Is there a gap in a qutrit chain with the moves 01 ↔ 10, 02 ↔ 20 and 12 ↔ 22?

Each site of an infinite chain has the states |0⟩, |1⟩, |2⟩, and H = Σhᵢ, where hᵢ acts on 2 consecutive sites as 3P₁ + 2P₂ + 2P₃ + P₄, with orthogonal projectors on
P₁: |01⟩ − 2|10⟩
P₂: 3|02⟩ + |20⟩
P₃: 2|12⟩ − |22⟩
P₄: |21⟩
Bound Δ, the infimum of the positive spectrum over all finite defects and domain walls between zero-energy states.

All bounds are rounded outwards (lower ones down, upper ones up). The percentage width comes from the printed bounds, as does the percentage after “at least”, which is rounded down.

The moves conserve the count N(1) + N(2). Up to period 3, the repeating patterns on which no term acts are 0 and 1.

Upper bounds. H maps a finite defect in such patterns only to other shapes and positions of it, and any positive level among these is at least Δ (z is the Bloch phase per step, tried at ±1). A search of hundreds of defects for low levels gave these examples:
- …000 2 000… only hops, in steps of 1. On it 5H = 10 + 3z + 3z⁻¹. At z = −1 this is 4/5.
- …000 1 000… only hops, in steps of 1. On it 5H = 15 − 6z − 6z⁻¹. At z = 1 this is 3/5.

On 3 sites, h₁+h₂ splits the strings on which it acts into connected classes:
001 010 100 (and 1 more with this spectrum): [[3,−6,0], [−6,15,−6], [0,−6,12]]/5, eigenvalues 0, 9/5, 21/5
002 020 200: [[9,3,0], [3,10,3], [0,3,1]]/5, eigenvalues 0, 7/5, 13/5
012 022 102 120 202 220: [[11,−4,−6,0,0,0], [−4,11,0,0,3,0], [−6,0,21,3,0,0], [0,0,3,9,0,−4], [0,3,0,0,10,3], [0,0,0,−4,3,3]]/5, eigenvalues 0.0228, 0.966, 1.96, 2.11, …
021 201 210: [[14,3,0], [3,4,−6], [0,−6,17]]/5, characteristic polynomial 25x³ − 175x² + 317x − 59, eigenvalues 0.210, 2.87, 3.92
112 122 212 222: [[8,−4,0,0], [−4,10,0,−4], [0,0,13,−4], [0,−4,−4,4]]/5, characteristic polynomial 125x⁴ − 875x³ + 1950x² − 1400x + 128, eigenvalues 0.106, 1.19, 2.61, 3.09
121 221: [[13,−4], [−4,7]]/5, eigenvalues 1, 3
211: 1

A short certificate, checked exactly, is M = 0.03{h₁,h₂} + 0.43{h₂,h₃} + 0.54{h₃,h₄} + 0.4{h₁,h₃} + 0.6{h₂,h₄} + {h₁,h₄} + ΣᵢΣ_P aᵢ(P) g(P) Pᵢ ≥ 0, where h = Σg(P) P:
projector | g | a₁, a₂, a₃, a₄ | g − Σa
P₁ | 3 | 0.02, 0.45, 1.2, 1.08 | 0.25
P₂ | 2 | 0.01, 0.8, 0.75, 0.19 | 0.25
P₃ | 2 | 0.1, 0.5, 0.75, 0.4 | 0.25
P₄ | 1 | 0.1, 0.35, 0.63, −0.33 | 0.25
The anticommutators have total weight 1 at each distance up to 3, as in H², and farther terms commute and have products ≥ 0. So the translates of M add up to at most H² − 0.25H, and Δ ≥ 0.25.

Lower bounds. Let εₘ be the least nonzero level of m consecutive terms with open ends. Terms more than 1 apart commute, so their products are ≥ 0, and ‖h‖ ≤ 3. Squaring the block and adding its translates, as Knabe did, then gives Δ ≥ (mεₘ − 3)/(m − 1), which no length below makes positive. More flexibly, a semidefinite program makes Σᵢⱼhᵢhⱼ/(m − |i − j|) − γΣhᵢ/m + Y⊗1 − 1⊗Y ≥ 0 on the block, where Y acts on the excited states of m − 1 terms, within each class of strings that they connect. Over all translates Y cancels and only distant products are missing, so H² ≥ γH and Δ ≥ γ.
m | largest matrix | εₘ ≥ | in the class of | unknowns in Y | γ | seconds
2 | 6 | 0.0227 | 012 | 4 | fails (≈ −1.2) | 0.03
3 | 16 | 0.0229 | 0012 | 50 | 0.314 | 0.1
4 | 40 | 0.0125 | 00021 | 364 | 0.5941 | 0.3
5 | 120 | 0.00316 | 000021 | 2756 | 0.599999 | 9
6 | 336 | 0.000796 | 0000021 | – | not run | 0.2

What mattered at m = 4. Each version of that inequality is limited by a worst block state (uncertified), whose products at distance 0, 1, … add up to about the best γ, in units of its energy. With Y = 0 it has 41, 58, 1, ≈0% of its energy on successive terms, whereas Y forces equal shares.
version | % of its energy in the leading parts of h | products by distance | γ
Y = 0 | P₂: 48, P₁: 36, P₃: 16 | 2.360, −3.152, 0.068, 0.001 | none
no products beyond distance 1 | P₃: 40, P₂: 33, P₄: 22, P₁: 5 | 1.824, −1.684 | 0.140
full | P₃: 63, P₄: 20, P₁: 15, P₂: 2 | 1.951, −1.599, 0.185, 0.057 | 0.5941

So 0.599999 ≤ Δ ≤ 3/5, a width of under 0.001% of the upper bound. The level ε₆ ≤ 0.000797, with 35, 35, 18, 8, 3, 1% of its energy on successive terms, lies at least 99% below Δ: the ends put it inside the bulk gap.